Bazley's bounds for a two-electron quantum dot, with screened Coulomb repulsion

Two electrons in ℝ² have H = ½(p₁² + p₂² + r₁² + r₂²) + V in oscillator units, with V = 100/(r + r³) at distance r. E is the lowest level with relative angular momentum 4 (a singlet) and an unexcited centre of mass.

Bounds are rounded outwards (lower ones down, upper ones up). Gaps come from the printed numbers.

Write the state as f(r) times the free r⁴ exp(−r²/4). On f, H = 6 + K + V, and means ⟨…⟩ have the weight r⁹ exp(−r²/2). Here Krᵏ = k rᵏ − k(k + 8) rᵏ⁻², so Kr² = −20 + 2r² and Kr⁴ = −48r² + 4r⁴. ⟨Krᵏ⟩ = 0 and ⟨r⟩ = μ = (315/128)√(π/2) ≈ 3.084328 give ⟨r²⟩ = 10, ⟨r³⟩ = 11μ, ⟨r⁴⟩ = 120, ⟨r⁵⟩ = 143μ, ⟨r⁶⟩ = 1680, ⟨r⁷⟩ = 2145μ, ⟨r⁸⟩ = 26880, ⟨r⁹⟩ = 36465μ and ⟨r¹¹⟩ = 692835μ.

K has eigenfunctions f₀ = 1, f₁ = 1 − (1/10)r² and f₂ = 1 − (1/5)r² + (1/120)r⁴, at 0, 2 and 4, and ⟨f₁²⟩ = ⟨1 − (1/5)r² + (1/100)r⁴⟩ = 1 − 2 + 6/5 = 1/5 and ⟨f₂²⟩ = ⟨1 − (2/5)r² + (17/300)r⁴ − (1/300)r⁶ + (1/14400)r⁸⟩ = 1 − 4 + 34/5 − 28/5 + 28/15 = 1/15. If P projects on the first n, Schwarz's inequality gives Bazley's V ≥ P(PV⁻¹P)⁻¹P. K plus this smaller operator is an n × n matrix with all other levels untouched, so its levels are lower bounds. V⁻¹ = (r + r³)/100 needs
⟨f₀|r + r³|f₀⟩ = ⟨r + r³⟩ = μ + 11μ = 12μ
⟨f₀|r + r³|f₁⟩ = ⟨r + (9/10)r³ − (1/10)r⁵⟩ = μ + (99/10)μ − (143/10)μ = −(17/5)μ
⟨f₁|r + r³|f₁⟩ = ⟨r + (4/5)r³ − (19/100)r⁵ + (1/100)r⁷⟩ = μ + (44/5)μ − (2717/100)μ + (429/20)μ = (102/25)μ
⟨f₀|r + r³|f₂⟩ = ⟨r + (4/5)r³ − (23/120)r⁵ + (1/120)r⁷⟩ = μ + (44/5)μ − (3289/120)μ + (143/8)μ = (4/15)μ
⟨f₁|r + r³|f₂⟩ = ⟨r + (7/10)r³ − (163/600)r⁵ + (11/400)r⁷ − (1/1200)r⁹⟩ = μ + (77/10)μ − (23309/600)μ + (4719/80)μ − (2431/80)μ = −(929/600)μ
⟨f₂|r + r³|f₂⟩ = ⟨r + (3/5)r³ − (103/300)r⁵ + (4/75)r⁷ − (47/14400)r⁹ + (1/14400)r¹¹⟩ = (2399/1200)μ.
Normalized, V⁻¹ ≈ [[0.3701, −0.2345, 0.03185], [−0.2345, 0.6292, −0.4136], [0.03185, −0.4136, 0.9249]], which is inverted before rounding.
n = 1 gives the level 100/(12μ) ≈ 2.702, but f₁ stays at 2, so only E − 6 ≥ 2.
For n = 2, inverting and adding K gives [[3.5369, 1.3181], [1.3181, 4.0806]], with lowest eigenvalue 3.80875 − √(0.27185² + 1.3181²) ≈ 2.463 < 4, so E − 6 ≥ 2.462.
For n = 3, inverting and adding K gives [[3.8486, 1.9079, 0.7206], [1.9079, 5.1967, 1.3637], [0.7206, 1.3637, 5.6662]], with lowest eigenvalue 2.484 < 6, so E − 6 ≥ 2.483.

Rayleigh–Ritz in the same functions gives upper bounds. Here are the bounds on E − 6, with gaps relative to V's shift of this level, about 2.49.
n | lower | upper | gap
1 | 2.000 | 4.131 | 86%
2 | 2.462 | 2.531 | 2.8%
4 | 2.48665 | 2.48763 | 0.039%
8 | 2.4872764 | 2.4872787 | 9.2×10⁻⁵%
16 | 2.487278397 | 2.487278414 | 6.8×10⁻⁷%
32 | 2.48727840859 | 2.48727840868 | 3.6×10⁻⁹%
Even functions miss the cusp f′(0)/f(0) = 100/9. Altogether 8.48727840859 ≤ E ≤ 8.48727840868.